Two-dimensional H₂⁺ at a bond length of 1 in an elliptical cavity, odd in z: from a local energy fitted at a few configurations to a proof

An electron moves in the xz plane around two fixed nuclei on the z axis: A, of charge 1, at z = −0.5, and B, of charge 1, at z = 0.5. Its distances are a from A and b from B. A hard wall confines it to a + b ≤ 1.5. E is the lowest level that is odd in z. In atomic units, without the constant Coulomb energy between A and B,
  H = −∇²/2 + V, with V = −1/a − 1/b.
A large variational calculation gives E ≈ 7.2842 (computed). The task is to prove a lower bound without a basis set.

The configurations are |a − b| ≤ 1 ≤ a + b ≤ 1.5. Let c = (a² + b² − 1)/(2ab), the cosine of the angle between the directions to A and B. Also z = (a² − b²)/2. The lowest state is unique and has no nodes beyond those that its symmetry forces, so it is χ times a function of a and b that is symmetric in a and b, where χ = z. As ∇²χ = 0, ∇²(χf) = χΔf, where Δf = ∇²f + 2∇χ·∇f/χ. Then
  |∇a|² = 1, |∇b|² = 1, ∇a·∇b = c, Δa = 1/(az) + 3/a, Δb = 3/b − 1/(bz).

The local energy of φ = χ exp(−S) is
  W = Hφ/φ = V + ΔS/2 − |∇S|²/2.
For any state ψ of this form, integration by parts gives ⟨ψ|H − W|ψ⟩ = ∫|∇ψ − ψ∇φ/φ|²/2 ≥ 0, so E ≥ inf W (Barta's inequality). Here S must be finite inside the region. It may have cusps, but no kink across a line, which would add a delta function to W. It is easy to choose the coefficients that maximize the lowest W on a sample of configurations, but that proves nothing, since the optimum tends to push W down wherever it is not sampled. So minimize W numerically to find a counterexample, a simple configuration where W is lower, add it to the sample, and optimize again. The coefficients are rounded one at a time, optimizing the rest again. Rounding can lower W a little. The final bound is a round number just below inf W, and its gap to E comes from the printed numbers. Where W can diverge, the constraint is that its leading coefficient is not negative. Limits are for ε → 0⁺.

Take S = α(a + b) + β ln(1.5 − a − b) + γ ln(3 + a² + b²) + δab, for which
  ∂S/∂a = α + δb + 2γa/(3 + a² + b²) − β/(1.5 − a − b),
  ∂S/∂b = α + δa + 2γb/(3 + a² + b²) − β/(1.5 − a − b),
  ΔS = α/(az) − α/(bz) − δa/(bz) + 3α/a + δb/(az) + 3α/b + 3δa/b + 3δb/a + 2δc + 16γ/(3 + a² + b²) − 4γa²/(3 + a² + b²)² − 4γb²/(3 + a² + b²)² − 8γabc/(3 + a² + b²)² − β/(az(1.5 − a − b)) + β/(bz(1.5 − a − b)) − 3β/(a(1.5 − a − b)) − 3β/(b(1.5 − a − b)) − 2β/(1.5 − a − b)² − 2βc/(1.5 − a − b)².
The last two terms of S were picked by scanning about 15 simple ones, with constants sized from the variational wave function. That scan already optimized S over all configurations, and proved E ≥ 6.69 with
  S = 0.71(a + b) − ln(1.5 − a − b) + 2.4 ln(3 + a² + b²) − 0.6ab.
Here the coefficients are found again from a sample, and the known optimum's gap to E sets how finely to round, and when to stop.

Begin with a sample of typical configurations, drawn at random from the variational wave function and moved to the nearest points of a coarse grid:
  a = 0.95, b = 0.05 (between A and B, on the side of B): W ≈ −21.053 + 10.526α − 21.053β + 1.9424γ + 6.5263δ − (0.32594γ − 0.6364δ)²
  a = 0.75, b = 0.25 (between A and B, on the side of B): W = −32γ²/841 + 4γδ/29 − δ²/8 + 8α/3 − 16β/3 + 1824γ/841 − 4δ/3 − 16/3
  a = 0.875, b = 0.125 (between A and B, on the side of B): W ≈ −9.143 + 4.571α − 9.143β + 2.037γ + 0.5714δ − (0.2805γ − 0.5303δ)²
  a = 0.625, b = 0.375 (between A and B, on the side of B): W ≈ −4.2667 + 2.1333α − 4.2667β + 2.2555γ − 1.8667δ − (0.10012γ − 0.17678δ)²
  a = 1.025, b = 0.275 (on the side of B): W ≈ −4.61197 + 4.18898α − 51.5436β + 1.79168γ + 2.66962δ − (1.10632α − 5.53161β + 0.348553γ + 0.719109δ)² − (0.160122γ − 0.330352δ)²
  a = 1.05, b = 0.15 (on the side of B): W ≈ −7.61905 + 6.13757α − 35.9788β + 1.79247γ + 4.7619δ − (1.18187α − 3.93958β + 0.343818γ + 0.709124δ)² − (0.169449γ − 0.349489δ)²
The last was added because the fit to the others gave huge coefficients.

Round 1. The best coefficients for the sample are about δ = −42, γ = −68.73, β = −5.67 and α = 32.295, and the lowest W in it is then 11.90. That is above the computed E, so W must be lower somewhere else.
A counterexample is a = 1 − ε, b = 0.5 − ε (at the wall, on the side of B), where
  ε²W → −5β²/16 − 5β/16.
With these coefficients that is −8.3, so W → −∞. Add it to the sample.

Round 2. The best coefficients for the sample are about δ = −0.58, γ = 2.4, β = −1 and α = 0.717, and the lowest W in it is then 6.87.
A counterexample is a = 0.95, b = 0.25 (on the side of B), where
  W ≈ −5.053 + 4.07α − 23.86β + 1.899γ + 1.811δ − (0.9625α − 3.208β + 0.2913γ + 0.5775δ)² − (0.1829γ − 0.3627δ)².
With these coefficients that is 6.64. Add it to the sample.

Round 3. The best coefficients for the sample are about δ = −1.6, γ = 0.53, β = −1 and α = 1.68, and the lowest W in it is then 6.85.
A counterexample is a = 1, b = 0.1 (on the side of B), where
  W ≈ −11 + 7.409α − 25.09β + 1.868γ + 5.2δ − (1.025α − 2.562β + 0.2811γ + 0.5636δ)² − (0.2188γ − 0.4386δ)².
With these coefficients that is 6.07. Add it to the sample.

Round 4. The best coefficients for the sample are about δ = −0.78, γ = 2.06, β = −1 and α = 0.88, and the lowest W in it is then 6.77.
A counterexample is a = 0.96, b = 0.16 (on the side of B), where
  W ≈ −7.292 + 5.125α − 19.22β + 1.912γ + 2.568δ − (0.91α − 2.395β + 0.2582γ + 0.5096δ)² − (0.2194γ − 0.433δ)².
With these coefficients that is 6.66. Add it to the sample.

Round 5. The best coefficients for the sample are about δ = −0.58, γ = 2.44, β = −1 and α = 0.68, and the lowest W in it is then 6.76.
A counterexample is a = 0.92, b = 0.08 (between A and B, on the side of B), where
  W ≈ −13.6 + 6.79α − 13.6β + 1.98γ + 2.79δ − (0.308γ − 0.594δ)².
With these coefficients that is 6.63. Add it to the sample.

Round 6. The best coefficients for the sample are about δ = −0.64, γ = 2.3, β = −1 and α = 0.76, and the lowest W in it is then 6.71.
No configuration is much lower now. With S = 0.76(a + b) − ln(1.5 − a − b) + 2.3 ln(3 + a² + b²) − 0.64ab, the inequality W ≥ 6.67, with its denominators cleared, was verified rigorously for all configurations by Bernstein subdivision. That proves E ≥ 6.67, which leaves a gap of 0.61 to the computed E. This bound is worse than the 6.69 that the scan had already proved. Without rounding, the lowest W in the sample could reach 6.72 (computed). So no coefficients can give more than about that, and the rest of the gap needs more terms.